CH₃ torsion in 2-cyanotoluene: the A–E splitting

The CH₃ group of 2-cyanotoluene (SMILES Cc1ccccc1C#N) turns about its C–C bond. In cm⁻¹, on 2π-periodic functions,

H = −5.36 d²/dφ² + V, V = 194(1 − cos 3φ)/2 − 11(1 − cos 6φ)/2.

V was fitted to MP2/def2-TZVP energies along a relaxed scan, and F = 5.36 comes from the reduced moment of inertia; the rounded numbers define H.

H mixes the waves exp(imφ) only within a class of m modulo 3. Let E_A and E_E be the lowest levels for m ≡ 0 and m ≡ 1, and bound δ = E_E − E_A. All claims are about this model, not about experiment.

Bounds, including derived ones, are rounded outwards (lower ones down, upper ones up). Widths, ratios and the difference of two Ritz values come from the printed numbers.

With c = cos 3φ, V = 86 − 97c + 11c² ≥ 0. The positive function exp(bc) has local energy Hψ/ψ = V + 48.24(bc − b²(1 − c²)). At b = 0.8 that is 55.1264 − 58.408c + 41.8736c², least at c = 0.697, so by Barta's inequality both levels are at least 34.75.

In plane waves the diagonal is 5.36m² + 91.5, and m is coupled to m ± 3 by −48.5 and to m ± 6 by 2.75. For E_E keep the 3 waves m = −2, 1, 4, whose diagonal entries are 112.94, 96.86, 177.26. The lowest eigenvector of this block is about (0.554, 0.785, 0.278), and gives E_E ≤ 45.53.

Since V ≥ 0 and E_E ≤ 45.6, on the omitted waves H − E_E is at least the diagonal matrix 5.36m² − 45.6, which is 88.4 at m = −5, 217.04 at m = 7, 297.44 at m = −8 and 490.4 at m = 10, and larger beyond. Eliminating them (a Schur complement) therefore takes at most Σₘ H_am H_mb/(5.36m² − 45.6) from the block, as a matrix in a and b. The corners lose 48.5²/88.4 + 2.75²/297.44 = 26.635 at m = −2 and 48.5²/217.04 + 2.75²/490.4 = 10.853 at m = 4; the off-diagonal entries beside them lose −1.51 and −0.615, and the diagonal loses 0.120 at m = 1. With 36.54 subtracted from its diagonal, the lowered block has the positive pivots 49.77, 15.83, 0.13. So E_E ≥ 36.54.

Keeping more waves of least |m| in each class gives:

waves | E_A | E_E | δ | width/final δ | time
1 | ≤ 91.5 | ≤ 96.9 | no bound | – | 1 ms
3 | [39.44, 43.83] | [36.54, 45.53] | [−8, 7] | 72 | 7 ms
5 | [41.196, 41.229] | [41.38, 41.50] | [0.15, 0.31] | 0.76 | 20 ms
7 | [41.2029260, 41.2029317] | [41.41216, 41.41230] | [0.20922, 0.20938] | 0.00076 | 30 ms
9 | [41.2029267, 41.2029271] | [41.4121849, 41.4121854] | [0.2092578, 0.2092587] | 4.3×10⁻⁶ | 40 ms

With 1 wave the omitted floor, 48.24 at |m| = 3, is not above the rounded upper bound 91.5, so E_A has no Schur bound. Barta's bound misses E_A by 6.5, or 31 times δ, and the Schur bound overtakes it with 3 waves. The two levels' brackets separate with 5 waves. The difference of two Ritz values is no bound: with 3 waves it is 1.7. For 2-cyanotoluene the splitting is 6.2733 to 6.2735 GHz, 0.0390 of the free rotor's value 5.36 cm⁻¹.

Changing one thing at a time:

change | waves | E_A | δ | lower end/0.2092578
CD₃ (F = 2.71) | 11 | [29.749, 29.750] | [0.007837, 0.007838] | 0.0375
CT₃ (F = 1.83) | 11 | [24.555, 24.556] | [0.0006796, 0.0006797] | 0.00325
cos 6φ term dropped | 9 | [44.989, 44.990] | [0.189195, 0.189202] | 0.904
coefficient 194 lowered to 160 | 7 | [36.400, 36.401] | [0.3701, 0.3702] | 1.77
coefficient 194 raised to 220 | 9 | [44.553, 44.554] | [0.1382, 0.1383] | 0.660

Without the term in cos 6φ H is Mathieu's operator with q = 194/48.24 ≈ 4.02156. The deep-well formula 289.44·√(2/π)·q^(3/4)·exp(−4√q) gives 0.2153, which is 1.14 times the certified 0.189195.

Gaps and ratios use the printed bounds unless stated. Intermediate decimals and uncertified values are each rounded from full precision. The final splitting is the row with 9 waves.